The low levels of He₂H₂⁵⁺ as a piece of the body-centred cubic lattice

Nuclei 1–4, of charges 2, 2, 1, 1, are fixed at (0,1,1), (1,0,0), (1,2,0) and (2,1,1), in units of 3/√3. An electron in ℝ³, at distances r₁, …, r₄ from them, has H = −½Δ − 2/r₁ − 2/r₂ − 1/r₃ − 1/r₄ in atomic units. Which levels lie below −1.7672, and in what order?

Bounds are rounded outwards (lower ones down, upper ones up). Gaps come from the printed bounds.

The point group C₂ makes the sites within {1,2} and {3,4} equivalent. Its 2 symmetry sectors are named here by a function that belongs to each, about the centroid, (s) being the invariant one. The second level of (s) is called 2(s). One s orbital on each of the 4 sites spans 2×(s) and 2×(z), and the 12 p orbitals span 6×(s) and 6×(z).

The table gives the distances Rᵢⱼ and, from their unrounded values, the potential of the other charges Zⱼ and ⟨H⟩ (rounded up) in each nucleus's own 1s orbital.
site | to 1 | to 2 | to 3 | to 4 | Σ Zⱼ/Rᵢⱼ | 1s energy
1 | 0 | 3 | 3 | 3.46 | 1.29 | −3.28
3 | 3 | 3.46 | 0 | 3 | 1.58 | −2.06

By Birman–Schwinger, the levels below −(1.88)²/2 are as many as the eigenvalues above 1.88 of Σ ZᵢPᵢₙ/n, where Zᵢ is site i's charge and Pᵢₙ projects on its shell n of Sturmians (hydrogen orbitals with exponent 1.88) in the inner product of −½Δ + 1.7672. Past shell N, replacing 1/n by 0 can only lower that count, and by 1/(N+1) only raise it. The larger count is finite once 6/(N+1) < 1.88, from N = 3 on. Interval arithmetic gives these numbers of levels in each sector, and of states in all:
N | (s) | (z) | states | time
2 | ≥1 | ≥1 | ≥2 | 5 ms
3 | 1–6 | 1–6 | 2–12 | 9 ms
4 | 2–4 | 1–4 | 3–8 | 10 ms
6 | 2–3 | 2 | 4–5 | 40 ms
8 | 3 | 2 | 5 | 0.1 s
So exactly 5 states, not counting spin, lie below −1.7672.

Moving the exponent from 1.88 until a count changes encloses each level E.
level | N=4 (60 ms) | N=8 (0.4 s) | N=11 (2.7 s) | functions | last gap/(−E)
1(s) | [−3.96, −2.77] | [−3.45, −3.23] | [−3.392, −3.299] | 1012 | 3%
2(s) | [−2.42, −1.94] | [−2.286, −2.231] | [−2.273, −2.249] | 1012 | 1%
3(s) | [−2.07, −1.28] | [−1.860, −1.784] | [−1.841, −1.808] | 1012 | 2%
1(z) | [−3.94, −2.42] | [−3.37, −3.11] | [−3.31, −3.18] | 1012 | 4%
2(z) | [−2.16, −1.74] | [−2.025, −1.996] | [−2.017, −2.005] | 1012 | 0.6%
Of 6 pairs of levels in different sectors, these columns order 2, 5 and 5. N = 11 proves (1(s), 1(z), overlapping) < 2(s) < 2(z) < 3(s).

The counts are also what Lehmann's method needs. If (H−λ)(H+1.7672) is negative on the span of m independent trial functions of a sector, the top m of its counted levels lie above λ. With Ritz's upper bounds, even-tempered s, p, d and f Gaussians of that symmetry give
1(s) in [−3.352854, −3.352780], 2(s) in [−2.26301, −2.26255] and 3(s) in [−1.8293, −1.8262] (304 functions, 3.6 s);
1(z) in [−3.254665, −3.254611] and 2(z) in [−2.0135, −2.0123] (304 functions, 3.6 s).
Taking the better of each pair of bounds, 1(s) < 1(z) < 2(s) < 2(z) < 3(s).

The first excitation, to 1(z), costs between 0.0981 and 0.0983.

With all lengths times 0.5, N = 11 gives 1(s) in [−5.019, −4.999], 1(z) in [−4.04, −4.00], 2(s) in [−3.294, −3.281], 2(z) in [−2.9217, −2.9173] and 3(s) in [−2.1873, −2.1823]. So these levels have the same order at both sizes.